Density-matrix bounds for peroxynitrous acid (HOONO) as the N–O2 bond stretches, (6e, 6o)

The model geometry is planar Cs, with these bond lengths in Å: O1–O2 1.42; N–O2 1.36; N–O3 1.17; O1–H 0.97. Angles: N–O2–O1 112°, O3–N–O2 116°, H–O1–O2 98°. Dihedrals: O3–N–O2–O1 0°, N–O2–O1–H 180°. From there N–O2 is set to r = 1.2, 1.36, 1.6, 2, 2.3, 2.7 and 3.4 Å, the pieces moving rigidly. At each point H is the Coulomb Hamiltonian of 6 electrons in the 6 natural orbitals of a ¹A′ CASSCF/def2-SVP solution, with 13 inner orbitals (11 a′, 2 a″) kept full. This finite model is defined by its integrals in double precision, and its lower bounds say nothing about the continuum.

Orbitals at 1.36 Å (Cs labels; main atomic weights):
1 (a′): σ(N–O3); O3 2p 51%, N 2p 39%
2 (a′): σ(N–O2); O2 2p 54%, N 2p 36%
3 (a″): π(N–O3); O3 2p 60%, N 2p 39%
4 (a″): π*(N–O3); N 2p 54%, O3 2p 38%
5 (a′): σ*(N–O); N 2p 31%, O2 2p 24%, N 2s 21%
6 (a′): σ*(N–O3); N 2p 46%, O3 2p 23%

E(r) is H's lowest singlet eigenvalue, in millihartree (mEh) from −279.160 hartree. The correlation energy will mean its depth below the restricted Hartree–Fock solution of H that is reached from Φ, the closed-shell determinant of these orbitals with most weight in that state. How do the lower bounds hold up along this path, and do MP2 or coupled cluster fall below them?

Energy bounds are rounded outwards (lower ones down, upper ones up), and MP2, CCSD and CCSD(T) energies towards E. The bounds' gaps, and the percentages that follow, come from the printed numbers.

⟨H⟩ is linear in the one- and two-electron density matrices (the moments), so its minimum under conditions that every state obeys is a lower bound, here certified in interval arithmetic. The minimizing moments are called the optimum. With annihilators a, occupations n = a†a and their total N, ⟨B†B⟩ ≥ 0 for any linear combination B of monomials aa (D), a†a† (Q) or a†a (G). For aaa (T1) or a†aa (T2), the three-electron terms cancel in ⟨B†B + BB†⟩ ≥ 0. The moments are spin-invariant, and obey the sum rules ⟨X(N − 6)⟩ = ⟨XS_z⟩ = 0 for X = 1 or a†a.

Full CI gives the trial state Ψ (¹A′), which is numerically exact, so the gaps below are the lower bounds' own slack.
r | natural occupations | weight of Φ | correlation energy | E ≤
1.2 Å | 1.99 1.98 1.93 0.07 0.02 0.01 | 0.95 | 105 | −94.440
1.36 Å | 1.98 1.97 1.92 0.08 0.03 0.02 | 0.94 | 118 | −119.173
1.6 Å | 1.98 1.92 1.92 0.08 0.08 0.02 | 0.91 | 138 | −108.448
2 Å | 1.98 1.92 1.68 0.32 0.08 0.02 | 0.80 | 186 | −86.761
2.3 Å | 1.98 1.92 1.45 0.55 0.08 0.02 | 0.69 | 231 | −80.876
2.7 Å | 1.98 1.92 1.23 0.77 0.08 0.02 | 0.58 | 281 | −78.313
3.4 Å | 1.98 1.92 1.07 0.93 0.08 0.02 | 0.51 | 334 | −77.287

Lower bounds, with each gap as a share of the correlation energy:
r | DQ | DQG | DQG+T1 | DQG+T1+T2
1.2 Å | −364 (257%) | −99.00 (4.3%) | −95.872 (1.4%) | −94.687 (0.24%)
1.36 Å | −440 (272%) | −124.49 (4.5%) | −120.866 (1.4%) | −119.462 (0.24%)
1.6 Å | −449 (247%) | −114.07 (4.1%) | −110.418 (1.4%) | −108.759 (0.23%)
2 Å | −405 (171%) | −92.00 (2.8%) | −88.86 (1.1%) | −87.043 (0.15%)
2.3 Å | −398 (137%) | −86.14 (2.3%) | −82.91 (0.88%) | −81.141 (0.11%)
2.7 Å | −400 (114%) | −83.51 (1.8%) | −80.121 (0.64%) | −78.571 (0.092%)
3.4 Å | −409 (99.3%) | −82.44 (1.5%) | −78.835 (0.46%) | −77.574 (0.086%)
mean seconds | 0.09 | 0.2 | 0.3 | 1.1

Next is the DQG optimum, uncertified. An eigenvalue is the least value of a condition's mean square over B with coefficients of norm 1 (– if above −10⁻⁵).
r | DQG gap | largest difference from Ψ's occupations | T1 eigenvalue | T2 eigenvalue | gap closed by T1
1.2 Å | 4.56 | 0.0056 | −0.0028 | −0.0042 | 69%
1.36 Å | 5.317 | 0.0068 | −0.0043 | −0.0064 | 68%
1.6 Å | 5.622 | 0.0088 | −0.0072 | −0.011 | 65%
2 Å | 5.239 | 0.012 | −0.0095 | −0.016 | 60%
2.3 Å | 5.264 | 0.013 | −0.014 | −0.022 | 61%
2.7 Å | 5.197 | 0.013 | −0.015 | −0.023 | 65%
3.4 Å | 5.153 | 0.013 | −0.014 | −0.023 | 70%

At 1.36 Å, Ψ has the leading weights |222000⟩ 0.938, |220200⟩ 0.030, |202020⟩ 0.0074 (digits are occupations of that point's natural orbitals, in order). The DQG optimum violates T2, for example on orbitals 1 [σ(N–O3)], 3 [π(N–O3)], 4 [π*(N–O3)] and 5 [σ*(N–O)]. Take B₁ = a†₁↓a₃↓a₃↑ and B₂ = a†₅↑a₄↑a₃↑ (braces are anticommutators).
rounded mean of | Ψ | DQG
{B₁†, B₁} = (1−n₁↓)n₃↑n₃↓ + n₁↓(1−n₃↑)(1−n₃↓) = n₁↓ − n₁↓n₃↑ − n₁↓n₃↓ + n₃↑n₃↓ | 0.0359 | 0.0406
{B₂†, B₂} = n₃↑n₄↑(1−n₅↑) + (1−n₃↑)(1−n₄↑)n₅↑ | 0.0011 | −0.0002
{B₁†, B₂} = [n₃↑ + (1−n₃↑)]a†₃↓a†₅↑a₄↑a₁↓ = a†₃↓a†₅↑a₄↑a₁↓ | 0.0037 | 0.0062
The last column's −0.0002 for B₂ is already impossible, and the cross term makes it worse. For B = B₁ − 4B₂, ⟨B†B + BB†⟩ = 0.0406 − 16×0.0002 − 8×0.0062 = −0.0122, against 0.0239 in Ψ. Alone, this 2×2 block gives E ≥ −124.42, closing 1.3% of the gap.

That optimum also violates T1, for example on orbitals 1 [σ(N–O3)], 5 [σ*(N–O)] and 6 [σ*(N–O3)]. Take B₁ = a₅↓a₅↑a₁↑ and B₂ = a₆↑a₅↓a₁↑.
rounded mean of | Ψ | DQG
{B₁†, B₁} = n₁↑n₅↑n₅↓ + (1−n₁↑)(1−n₅↑)(1−n₅↓) = 1 − n₁↑ − n₅↑ − n₅↓ + n₁↑n₅↑ + n₁↑n₅↓ + n₅↑n₅↓ | 0.0141 | 0.0123
{B₂†, B₂} = n₁↑n₅↓n₆↑ + (1−n₁↑)(1−n₅↓)(1−n₆↑) | 0.0053 | 0.0037
{B₁†, B₂} = −[n₁↑n₅↓ − (1−n₁↑)(1−n₅↓)]a†₅↑a₆↑ = (1 − n₁↑ − n₅↓)a†₅↑a₆↑ | −0.0079 | −0.0079
In the last column the cross term's size exceeds the Cauchy–Schwarz limit √(0.0123×0.0037) = 0.0067. For B = B₁ + 2B₂, ⟨B†B + BB†⟩ = 0.0123 + 4×0.0037 − 4×0.0079 = −0.0045, against 0.0037 in Ψ. Alone, this 2×2 block gives E ≥ −124.45, closing 0.8% of the gap.

At 1.6 Å, where the DQG gap is largest in mEh, Ψ has the leading weights |222000⟩ 0.910, |202020⟩ 0.037, |220200⟩ 0.032. The DQG optimum violates T2, for example on orbitals 2 [σ(N–O2)], 3 [π(N–O3)], 4 [π*(N–O3)] and 5 [σ*(N–O2)]. Take B₁ = a†₂↓a₃↓a₃↑ and B₂ = a†₅↑a₄↑a₃↑.
rounded mean of | Ψ | DQG
{B₁†, B₁} = (1−n₂↓)n₃↑n₃↓ + n₂↓(1−n₃↑)(1−n₃↓) = n₂↓ − n₂↓n₃↑ − n₂↓n₃↓ + n₃↑n₃↓ | 0.0698 | 0.0705
{B₂†, B₂} = n₃↑n₄↑(1−n₅↑) + (1−n₃↑)(1−n₄↑)n₅↑ | 0.0011 | −0.0006
{B₁†, B₂} = [n₃↑ + (1−n₃↑)]a†₃↓a†₅↑a₄↑a₂↓ = a†₃↓a†₅↑a₄↑a₂↓ | 0.0061 | 0.0149
The last column's −0.0006 for B₂ is already impossible, and the cross term makes it worse. For B = B₁ − 3B₂, ⟨B†B + BB†⟩ = 0.0705 − 9×0.0006 − 6×0.0149 = −0.0243, against 0.0431 in Ψ. Alone, this 2×2 block gives E ≥ −113.84, closing 4.1% of the gap.

That optimum also violates T1, for example on orbitals 2 [σ(N–O2)], 3 [π(N–O3)], 4 [π*(N–O3)] and 5 [σ*(N–O2)]. Take B₁ = a₅↑a₃↓a₃↑ and B₂ = a₄↑a₃↑a₂↓.
rounded mean of | Ψ | DQG
{B₁†, B₁} = n₃↑n₃↓n₅↑ + (1−n₃↑)(1−n₃↓)(1−n₅↑) = 1 − n₃↑ − n₃↓ − n₅↑ + n₃↑n₃↓ + n₃↑n₅↑ + n₃↓n₅↑ | 0.0698 | 0.0716
{B₂†, B₂} = n₂↓n₃↑n₄↑ + (1−n₂↓)(1−n₃↑)(1−n₄↑) | 0.0011 | −0.0001
{B₁†, B₂} = −[n₃↑ + (1−n₃↑)]a†₃↓a†₅↑a₄↑a₂↓ = −a†₃↓a†₅↑a₄↑a₂↓ | −0.0061 | −0.0149
The last column's −0.0001 for B₂ is already impossible, and the cross term makes it worse. For B = B₁ + 3B₂, ⟨B†B + BB†⟩ = 0.0716 − 9×0.0001 − 6×0.0149 = −0.0187, against 0.0431 in Ψ. Alone, this 2×2 block gives E ≥ −113.92, closing 2.7% of the gap.

At 3.4 Å, Ψ has the leading weights |222000⟩ 0.507, |220200⟩ 0.442, |202020⟩ 0.017. The DQG optimum violates T2, for example on orbitals 2 [π(N–O3)], 3 [σ(N–O2)], 4 [σ*(N–O2)] and 5 [π*(N–O3)]. Take B₁ = a†₄↓a₅↑a₃↓ and B₂ = a†₄↓a₄↑a₂↓.
rounded mean of | Ψ | DQG
{B₁†, B₁} = n₃↓(1−n₄↓)n₅↑ + (1−n₃↓)n₄↓(1−n₅↑) = n₄↓ − n₃↓n₄↓ + n₃↓n₅↑ − n₄↓n₅↑ | 0.468 | 0.468
{B₂†, B₂} = n₂↓n₄↑(1−n₄↓) + (1−n₂↓)(1−n₄↑)n₄↓ | 0.001 | 0.000
{B₁†, B₂} = [(1−n₄↓) + n₄↓]a†₃↓a†₅↑a₄↑a₂↓ = a†₃↓a†₅↑a₄↑a₂↓ | −0.018 | −0.054
In the last column B₂ has a mean square of about zero, which by Cauchy–Schwarz leaves no room for such a cross term. For B = B₁ + 6B₂, ⟨B†B + BB†⟩ = 0.468 + 36×0.000 − 12×0.054 = −0.180, against 0.288 in Ψ. Alone, this 2×2 block, the better of two tried, gives E ≥ −82.38, closing 1.2% of the gap.

MP2, CCSD (iterated from the CISD amplitudes) and CCSD(T) are floating-point values for the same H, on the restricted Hartree–Fock solution that Φ relaxes to.
r | HOMO–LUMO gap (hartree) | MP2 | CCSD | CCSD(T)
1.2 Å | 0.86 | −76.1 | −93.70 | −94.02
1.36 Å | 0.84 | −97.2 | −118.37 | −118.69
1.6 Å | 0.78 | −77.2 | −107.64 | −107.99
2 Å | 0.47 | −28.6 | −86.19 | −86.585
2.3 Å | 0.35 | −2.8 | −80.44 | −80.835
2.7 Å | 0.25 | 9.1 | −77.92 | −78.271
3.4 Å | 0.17 | −20.4 | −76.85 | −77.187
All the values shown lie above the upper bounds, and so above E.

One point's lower bound and another's upper bound enclose E(3.4 Å) − E(1.36 Å), which the trial energies put at 41.886.
conditions | at least | at most | width over that
DQG | −82.44 − (−119.173) = 36.733 | −77.287 − (−124.49) = 47.203 | 25%
DQG+T1 | −78.835 − (−119.173) = 40.338 | −77.287 − (−120.866) = 43.579 | 7.7%
DQG+T1+T2 | −77.574 − (−119.173) = 41.599 | −77.287 − (−119.462) = 42.175 | 1.4%
DQG proves that 1.36 Å is the lowest of these points in this orbital space, whereas DQ cannot rule out 1.2 Å, 1.6 Å, 2 Å, 2.3 Å, 2.7 Å or 3.4 Å.